Barta's bound for the XY model on an octagonal antiprism

For 16 spins 1/2, H = Σ (−SᵢˣSⱼˣ − SᵢʸSⱼʸ) over 32 bonds: the path 1–2–…–16, 1–8, 1–9, 1–10, 2–10, 2–11, 3–11, 3–12, 4–12, 4–13, 5–13, 5–14, 6–14, 6–15, 7–15, 7–16, 8–16, 9–16. Bound the lowest energy E with total Sᶻ = 0, and the step from E to the lowest energy with Sᶻ = 1.

Bounds are rounded outwards (lower ones down, upper ones up) unless marked “about”, and the stars' minima are rounded down. Errors and the step's range come from the printed bounds.

Every exchange element is −1/2, though the graph has odd loops, so E ≥ min Hψ/ψ for any ψ > 0 on the 12,870 configurations with 8 spins down. If a counts antiparallel bonds, ψ = 1 has Hψ/ψ = −0.5a. As a is at most 24 and averages 32×2×8×8/(16×15) = 256/15, −12 ≤ E ≤ −8.533.

Take ψ = tᵃ with t = 1.11. Exchanging an antiparallel bond's spins adds −½t^(the change in a) to the diagonal energy. The worst configuration at each a:
a | configurations | down spins of the worst | Hψ/ψ
24 | 4 | {1,3,5,7,9,11,13,15} | −½(24t⁻²) ≥ −9.740
22 | 416 | {1,3,5,6,7,9,11,13} | −½(t² + 6 + 15t⁻²) ≥ −9.704
20 | 2600 | {1,3…7,9,11} | −½(5t² + 6 + 9t⁻²) ≥ −9.733
18 | 4144 | {1…7,9} | −½(9t² + 6 + 3t⁻²) ≥ −9.762
16 | 3186 | {1…8} | −½(16t²) ≥ −9.857
14 | 1616 | {1,4,5,6,8,9,10,13} | −½(4t⁴ + 7t² + 2 + t⁻²) ≥ −8.755
12 | 648 | {1,2,5,6,9,10,13,14} | −½(8t⁴ + 4t²) ≥ −8.537
10 | 208 | {1,2,3,6,9,10,11,12} | −½(4t⁴ + 2t² + 4) ≥ −6.269
8 | 32 | {1,2,3,4,8,9,10,11} | −½(2t⁴ + 5t² + t⁻²) ≥ −5.005
6 | 16 | {1,2,3,4,9,10,11,12} | −½(4t⁴ + 2t²) ≥ −4.269
So E ≥ −9.857. Raising t worsens the row a = 16, and lowering it a = 24. Numerically, those values of a hold 9.9% and 0.21% of the true state's weight.

For comparison, a star of d bonds with Sᶻ = m has its lowest level at −Δ/4 − ½√((d+1)²/4 + (Δ² − 1)m²) if |m| ≤ (d − 1)/2, where Δ = 0 is the zz coupling. Its polarized states, at Δd/4, lie higher. H is half the sum of the stars of 4 bonds around every site, with the minima −½√(2.5² − 1×0.5²), so E ≥ ½(−16×1.225) = −9.8.

The eigenvector certifies −9.17219 ≤ E ≤ −9.17218. Barta's and Rayleigh's bounds, each optimized, with parameters counted after symmetry and errors relative to that upper end:
  tᵃ (1 parameter): −9.798 (6.8%) and −9.063 (1.2%)
  a factor per bond (2 parameters): −9.784 (6.7%) and −9.074 (1.1%)
  + pairs at distance 2 (4 parameters): −9.528 (3.9%) and −9.155 (0.19%)
  + all pairs (7 parameters, 0.1 s): −9.242 (0.76%) and −9.17147 (0.0077%)
Rayleigh's best t is about 1.185, and at its unrounded value Barta's bound is about −11.2.

With 7 spins down, such functions give [−9.103, −9.02153]. So by them alone the step lies between −9.103 + 9.17147 = 0.06847 and −9.02153 + 9.242 = 0.22047. That sector's eigenvector certifies [−9.02219, −9.02218], and the two eigenvectors narrow the difference to [0.14999, 0.15001].